Consistent marginals for the spin-1 Heisenberg chain

Each site n ∈ ℤ has a spin Sₙ of length 1 (ħ = 1), and

H = Σₙ Sₙ·Sₙ₊₁.

Bound the ground-state energy per site, e, by requiring a cluster's density matrix to look translation invariant.

Gaps and percentages come from the printed, rounded numbers.

On S₁…S₆, sharing each term equally among its copies gives

K = (1/5) (S₁·S₂ + S₂·S₃ + S₃·S₄ + S₄·S₅ + S₅·S₆),

whose translates add up to H. The lowest sectors of K begin at −1.4741 for total spin 0 (15 multiplets), −1.412 for 1 (36) and −1.204 for 2 (40). So e ≥ −1.4741 (bounds are verified and rounded outwards). Averaged over translations, the true state has the same reduced density matrix (marginal) on S₁…S₅ and S₂…S₆, and minimizing ⟨K⟩ under that condition raises the bound to −1.4363. To see what matters, each row below requires one more operator to have the same mean on all its copies in the cluster. Each was picked for its gain and simplicity, from up to 13 tried at that step.

operator | copies' means in the previous optimal density matrix | e ≥ | part of the full gain so far
Sₙ·Sₙ₊₁ | −1.69, −1.23, −1.53, −1.23, −1.69 | −1.4365 | 99.5%

The multipliers of these conditions add terms that cancel between translates. Rounded, they give the certificate

K′ = (1/12) S₁·S₂ + 0.25 S₂·S₃ + (1/3) S₃·S₄ + 0.25 S₄·S₅ + (1/12) S₅·S₆.

The lowest sectors of K′ begin at −1.4365 for total spin 0, −1.412 for 1 and −1.316 for 2. So e ≥ −1.4365. The full −1.4363 uses all the conditions, in a separate certificate.

Matrix-product states of bond dimension χ give e ≤ −1.348 (χ = 2), −1.373 (χ = 4) and −1.401 (χ = 8 to 32). The best product state found has −1.000, so the correlation energy is about 0.401. The table's three lower bounds impose no condition, equal means for the terms of H, and equal marginals. The gap from the third to −1.401 is given relative to the correlation energy.

cluster | states | no condition | terms of H | marginals | gap | time
S₁S₂ | 9 | −2 | −2 | −2 | 149% | 0.03 s
S₁S₂S₃ | 27 | −1.5 | −1.5 | −1.5 | 25% | 0.06 s
S₁…S₄ | 81 | −1.549 | −1.5 | −1.5 | 25% | 0.09 s
S₁…S₅ | 243 | −1.458 | −1.437 | −1.4363 | 8.8% | 0.2 s
S₁…S₆ | 729 | −1.4741 | −1.4365 | −1.4363 | 8.8% | 0.3 s
S₁…S₇ | 2187 | −1.440 | −1.418 | −1.418 | 4.2% | 3 s

Hence −1.418 ≤ e ≤ −1.401. The lower bound comes from the marginals on S₁…S₇, by a separate certificate that is not printed. On S₁…S₇, operators outside H add nothing to the digits of −1.418.

uncertified mean | optimum on 6 spins | on 7 | trial state
Sₙ·Sₙ₊₁ | −1.436 | −1.417 | −1.401

The optimum has entropy under 0.01 bits on S₁…S₆ but 1.58 on S₁…S₅, a drop that no translation-invariant state can have. On S₁…S₇ the drop is 0.43 bits.